First stop band for sound in a laminate of three layers

Longitudinal waves cross an infinite laminate of period 1, obeying −(p u′)′ = λ w u with λ = (2πν)². Its layers have thicknesses d = 0.5, 0.2 and 0.3, moduli p = 2, 4 and 4, and densities w = 3, 1 and 1.5. Bound the frequencies ν₁ and ν₂ at the edges of the first gap.

Bounds are rounded outwards (lower ones down, upper ones up). Percentages come from the printed numbers, and those after “at least” are rounded down.

The edges are the two lowest antiperiodic eigenvalues λⱼ = 1/xⱼ, and by Hadamard's theorem the period's transfer matrix has (2 + tr T)/4 = Π(1 − λxⱼ). A layer with r = d/p, m = wd and φ² = λrm multiplies (u, pu′) by [[cos φ, r sin φ/φ], [−λm sin φ/φ, cos φ]]. The running product T is a power series with exact rational coefficients, shown here cut short and rounded:

through layer | r | m | T₁₁ | T₁₂ | T₂₁ | T₂₂
1 | 0.25 | 1.5 | 1 − 0.1875λ + 0.0058594λ² | 0.25 − 0.015625λ | −1.5λ + 0.09375λ² | 1 − 0.1875λ + 0.0058594λ²
2 | 0.05 | 0.2 | 1 − 0.2675λ + 0.011614λ² | 0.3 − 0.026333λ | −1.7λ + 0.13908λ² | 1 − 0.2425λ + 0.010009λ²
3 | 0.075 | 0.45 | 1 − 0.411875λ + 0.027324λ² | 0.375 − 0.050005λ | −2.15λ + 0.29068λ² | 1 − 0.394375λ + 0.026758λ²

The full, unrounded product has
(2 + tr T)/4 ≈ 1 − 0.2015625 λ + 0.0135204753 λ² − 0.000362418382 λ³ + 5.20123749×10⁻⁶ λ⁴ − 4.64296141×10⁻⁸ λ⁵ + …

The xⱼ are the Green's operator's eigenvalues, all positive, and Newton's identities give its traces sₙ = Σ xⱼⁿ:
s₁ = Σr Σm/4 = 0.375×2.15/4 = 0.2015625
s₂ ≈ 0.2015625 s₁ − 0.0135204753 × 2 ≈ 0.0135864908
s₃ ≈ 0.2015625 s₂ − 0.0135204753 s₁ + 0.000362418382 × 3 ≈ 0.00110056140
s₄ ≈ 0.2015625 s₃ − 0.0135204753 s₂ + 0.000362418382 s₁ − 5.20123749×10⁻⁶ × 4 ≈ 9.03810991×10⁻⁵
s₅ ≈ 0.2015625 s₄ − 0.0135204753 s₃ + 0.000362418382 s₂ − 5.20123749×10⁻⁶ s₁ + 4.64296141×10⁻⁸ × 5 ≈ 7.44509471×10⁻⁶

Since x₁ ≤ s₁, ν₁ ≥ 0.354 (Lyapunov, Krein). The ratio sₙ/sₙ₋₁ bounds x₁ from below, being a weighted mean of the xⱼ. Likewise the roots of (s₃ − xs₂)(s₅ − xs₄) = (s₄ − xs₃)² are Ritz values, and bound x₁ and x₂ from below. From these s₂ to s₅, x² − 0.10060408x + 0.0014970656 ≈ 0, so x₁ ≥ 0.082445 and x₂ ≥ 0.0181. Each leaves less of s₅ for the other: x₁⁵ + x₂⁵ ≤ s₅, with x₂ ≤ x₁, gives x₁ ≤ 0.094266 and x₂ ≤ 0.0817. The exact traces confirm all four. Without rounding, in terms of ν = 1/(2π√x), and ending at other traces, against a true gap of about 0.02478 (uncertified, from the roots of 2 + tr T):

last trace | ν₁ | ν₂ | share of the gap proved
1 | ≥ 0.354 | ≥ 0.501 | none
2 | [0.466, 0.614] | ≥ 0.554 | none
3 | [0.495, 0.560] | ≥ 0.555 | none
4 | [0.509, 0.556] | [0.556, 2.154] | none
5 | [0.518, 0.555] | [0.556, 1.182] | 4.04%
6 | [0.525, 0.553] | [0.557, 0.688] | 16.1%
7 | [0.5397, 0.5485] | [0.563, 0.582] | 58.5%
8 | [0.5441, 0.5453] | [0.5682, 0.5707] | 92.4%
9 | [0.54462, 0.54475] | [0.56931, 0.56960] | 99.1%

Nine traces take 17 ms and forbid 0.54475 < ν < 0.56931, a band 4.4% as wide as its central frequency. By their upper bounds, the two edges supply at least 42% and 38% of s₁, and 56% and 43% of s₃. The travel time is Σ√(rm) ≈ 0.612 + 0.100 + 0.184, so Bragg's condition gives ν ≈ 0.558, inside the gap.